The 4dσ level of NeH¹⁰⁺ at R = 0.6 bohr

An electron in ℝ³ has H = −½Δ − 10/r_A − 1/r_B in atomic units, with A and B fixed 0.6 apart. In ξ = (r_A+r_B)/0.6 and η = (r_B−r_A)/0.6, 4dσ has axial angular momentum m = 0, one node in ξ and 2 nodes in η. We enclose the 4dσ eigenvalue E.

Bounds are rounded outwards (lower ones down, upper ones up). Gaps and percentages come from the printed numbers, unless stated otherwise.

At R = 0 the level is the 4d state of charge 11, at −121/32. 2sσ, 3pσ and 4dσ never cross, so at large R they end at −25/2 (n = 2 on A), −50/9 (n = 3 on A) and −25/8 (n = 4 on A), 4dσ with parabolic numbers n₁ = 1, n₂ = 2. The united-atom series −121/32 − (121/336)R² estimates −3.911, without proof.

With E = −(50/9)p², 2r_Ar_B(H−E) splits into
X = −∂(ξ²−1)∂ + p²(ξ²−1) − 6.6ξ on ξ > 1 and Y = −∂(1−η²)∂ + p²(1−η²) − 5.4η on |η| < 1.
Let α be X's second eigenvalue, and β Y's third. Both grow with p, and they cancel at the p of 4dσ. So any p and λ with α ≥ λ ≥ −β prove E ≥ −(50/9)p², and the reverse inequalities prove the reverse.

For a lower bound take p = 0.845 and λ = −7.05, and put ν = 6.6/2p = 660/169 and x = 1.69(ξ−1). Expand in Laguerre functions, f = e^(−x/2) Σ cₖLₖ(x). X is the diagonal 3.38(k+1/2) − ν(ν−1) − 6.6, plus D†D with D = x d/dx + x/2 − 491/169. D†D is a sum of squares that link neighbouring k. Dropping the squares that reach k ≥ 4 can only lower X + 7.05. It leaves a diagonal tail ≥ 4.31 and this form, exact in the proof and rounded here:
−9.206c₀² − 5.826c₁² − 2.446c₂² + 0.9338c₃² + (2.905c₀ + c₁)² + (1.905c₁ + 2c₂)² + (0.9053c₂ + 3c₃)².
Gaussian elimination, here and below on the exact form, gives the pivots −0.765 (c₀), 9.83 (c₁), 0.897 (c₂), 1.71 (c₃). Each negative one counts an eigenvalue under λ, and with one negative pivot, α ≥ −7.05.

On series Σ (2l+1)uₗPₗ(η) of Legendre polynomials, Y − 7.05 has the form Σ [(2l+1)(l²+l−12.45)uₗ² + 5.4(l+1)(uₗ−uₗ₊₁)² + 0.714025(l+1)(l+2)(uₗ−uₗ₊₂)²/(2l+3)]. Dropping the squares that reach l ≥ 6 leaves a tail ≥ 29.55 and this symmetric 6×6 band matrix:
l | diagonal | to l+1 | to l+2 | pivot
0 | −6.574 | −5.4 | −0.4760 | −6.57
1 | −14.29 | −10.8 | −0.8568 | −9.86
2 | −3.550 | −16.2 | −1.224 | 7.48
3 | 37.09 | −21.6 | −1.587 | 5.87
4 | 117.8 | −27 | – | 18.7
5 | 221.6 | – | – | 161
With 2 negative pivots, β ≥ 7.05 and E ≥ −(50/9)(0.845)² ≥ −3.967.

For an upper bound keep every square, but set the coefficients with k ≥ 4 or l ≥ 6 to zero, which can only raise α and β. At p = 0.84, λ = −7.08 and ν = 55/14, X + 7.08 gives
−9.345c₀² − 5.985c₁² − 2.625c₂² + 0.7349c₃² + (2.929c₀ + c₁)² + (1.929c₁ + 2c₂)² + (0.9286c₂ + 3c₃)² + (−0.07143c₃)²,
with pivots −0.769 (c₀), 9.89 (c₁), 0.733 (c₂), −0.842 (c₃), so α < −7.08. Y − 7.08 gives Σ [(2l+1)(l²+l−12.48)uₗ² + 5.4(l+1)(uₗ−uₗ₊₁)² + 0.7056(l+1)(l+2)(uₗ−uₗ₊₂)²/(2l+3)]:
l | diagonal | to l+1 | to l+2 | pivot
0 | −6.610 | −5.4 | −0.4704 | −6.61
1 | −14.39 | −10.8 | −0.8467 | −9.98
2 | −3.72 | −16.2 | −1.210 | 7.18
3 | 36.85 | −21.6 | −1.568 | 4.26
4 | 119.4 | −27 | – | −17.9
5 | 256.0 | – | – | 327
With 3 negative pivots, β < 7.08 and E < −3.920.

Keeping N Laguerre and L Legendre terms, and tuning p, gives these bounds on E. The spreads are the distances between the two bounds on α, and on β, at the true p.
N | L | α spread | β spread | lower | upper | gap/(−E) | time
0 | 0 | – | – | −12.0 | none | – | 5 ms
3 | 4 | 0.2 | 0.7 | −4.28 | −3.75 | 13% | 7 ms
4 | 6 | 0.0001 | 0.002 | −3.9381 | −3.9368 | 0.033% | 6 ms
4 | 8 | 0.0001 | 5×10⁻⁷ | −3.936974 | −3.936902 | 0.0018% | 7 ms
5 | 8 | 6×10⁻⁶ | 5×10⁻⁷ | −3.9369585 | −3.9369551 | 8.6×10⁻⁵% | 7 ms
6 | 8 | 6×10⁻⁷ | 5×10⁻⁷ | −3.93695773 | −3.93695719 | 1.4×10⁻⁵% | 10 ms
8 | 10 | 1×10⁻⁸ | 2×10⁻¹¹ | −3.9369573981 | −3.9369573913 | 1.7×10⁻⁷% | 8 ms
The first row, with no squares, solves 6p + 3.3/p − 10.89/p² = 6. With long cuts but one whole group of squares omitted, the bound is −8.94 without 5.4(1−η) (127% too low), −6.03 without D†D (53% too low) and −4.11 without p²(1−η²) (4.4% too low). The estimate −3.911 was 0.66% too high.

Uncertified, the eigenfunctions of X and Y for 4dσ have ⟨ξ⟩ = 2.783, ⟨ξ²⟩ = 12.15, ⟨η⟩ = −0.270 and ⟨η²⟩ = 0.556. So ⟨1/r_A⟩ = (10/3)(2.783 − 0.270)/(12.15 − 0.556) = 0.723, ⟨1/r_B⟩ = (10/3)(2.783 + 0.270)/(12.15 − 0.556) = 0.878. Their unrounded values give ⟨−½Δ⟩ = 4.17 and, by the virial theorem, dE/dR = −0.38.

Changing the number of η nodes from 2, cuts that reach a gap of 0.01% before rounding give:
level | ξ, η nodes | p | N | L | E
2sσ | 1, 0 | 1.6 | 3 | 6 | [−13.575, −13.573]
3pσ | 1, 1 | 1.1 | 3 | 7 | [−6.6477, −6.6476]
4dσ | 1, 2 | 0.84 | 4 | 7 | [−3.9370, −3.9369]
5fσ | 1, 3 | 0.66 | 5 | 7 | [−2.4452, −2.4450]
6gσ | 1, 4 | 0.55 | 7 | 8 | [−1.6866, −1.6865]